A Delsarte–Yudin test of an eigenspace embedding of the affine polar graph VO⁻(6, 2) with all antipodes as a ground state of 1/r on S²⁶

N = 128 classical particles lie on the unit sphere in ℝ²⁷, and r is the chord between two. The energy E sums 1/r over all 8128 pairs, and E₀ is its minimum. The candidate is the vertices of the affine polar graph VO⁻(6, 2), which is distance-regular with intersection array {27, 16; 1, 12}, projected on the eigenspace −5 of its adjacency matrix and normalized, together with their negatives.

Bounds are rounded outwards (lower ones down, upper ones up). Unlike other decimals, differences from a bound (also as percentages) use its printed value.

A vertex has 27, 36 others at graph distances 1, 2. The eigenvalue equation for the inner products t_i at distance i reads 27t₁ = −5, 1 + 10t₁ + 16t₂ = −5t₁, so they are −5/27, 1/9. Their squares sum to 64/27 over all vertices, which confirms the dimension 64/(64/27) = 27. The negatives repeat each count with the opposite sign.

With t = x·y = 1 − r²/2, a pair has f(t) = 1/(2 − 2t)^(1/2). The zonal polynomials of S²⁶ are P₁ = t, P₂ = (27t² − 1)/26, P₃ = (29t³ − 3t)/26, P₄ = (899t⁴ − 174t² + 3)/728, … Decimals are calculated from unrounded values, and then rounded.
t | partners n | f | P₂ | P₃ | P₄
−1 | 1 | 0.5 | 1 | −1 | 1
−5/27 | 27 | 0.6495191 | −1/351 | 3655/255879 | −0.0026234
−1/9 | 36 | 0.6708204 | −1/39 | 107/9477 | 811/597051
1/9 | 36 | 0.75 | −1/39 | −107/9477 | 811/597051
5/27 | 27 | 0.7833495 | −1/351 | −3655/255879 | −0.0026234
So E/N = ½ Σ n f = 45.16849. The candidate's structure factors S_k = 1 + Σ n P_k are S₁ = 0, S₂ = 0, S₃ = 0, S₄ = 1.9561, so it's a 3-design. Any configuration's S_k are sums of squares, and for h = Σ c_k P_k,
2E/N = 128c₀ − h(1) + Σ n (f − h) + Σ_(k≥1) c_k S_k.
A bound needs h ≤ f and c₁, c₂, … ≥ 0.

In an ideal 3-design, the 127 partners would have Σt = −1, Σt² = 101/27, Σt³ = −1. Gauss quadrature puts them at the roots of 1350t² + 351t − 37, that is at −0.3405, 0.0805, with weights 26.66, 100.34. Let h touch f nearby. The divided differences of f at −1/3, −1/3, 1/10, 1/10 are
order 0: 0.6123724, 0.6123724, 0.745356, 0.745356
order 1: 0.2296397, 0.3068851, 0.4140867
order 2: 0.1782588, 0.2473881
order 3: 0.1595293
Newton's products expand as
t + 1/3 = 1/3 + P₁
(t + 1/3)² = 4/27 + (2/3) P₁ + (26/27) P₂
(t + 1/3)²(t − 1/10) = 4/405 + (193/1305) P₁ + (221/405) P₂ + (26/29) P₃
So h = 0.7169033 + 0.3720721 P₁ + 0.2587084 P₂ + 0.1430263 P₃. The slack f − h = (t + 1/3)²(t − 1/10)² f⁽⁴⁾(ξ)/24 is nonnegative, like every derivative of f. Hence E₀/N ≥ (128c₀ − h(1))/2 ≈ (128 × 0.7169033 − 1.49071)/2, and
45.1364 ≤ E₀/N ≤ 45.1685.

These bounds differ by 0.0321, which is 7.8% of the 0.411 saved over random positions. Of the slack, 61.6% comes from t = −1, 8.9% from t = −5/27, 15.6% from t = −1/9, 0.2% from t = 1/9 and 13.7% from t = 5/27. The candidate is not a ground state: numerical descent reaches a verified E/N ≤ 45.1470, which is below the candidate's E/N by 0.0215, or 67% of the gap. So 45.1364 ≤ E₀/N ≤ 45.1470.

Lower degrees give 44.72 (degree 1, contacts at −0.008) and 45.00 (degree 2, contacts at −1, 0.022).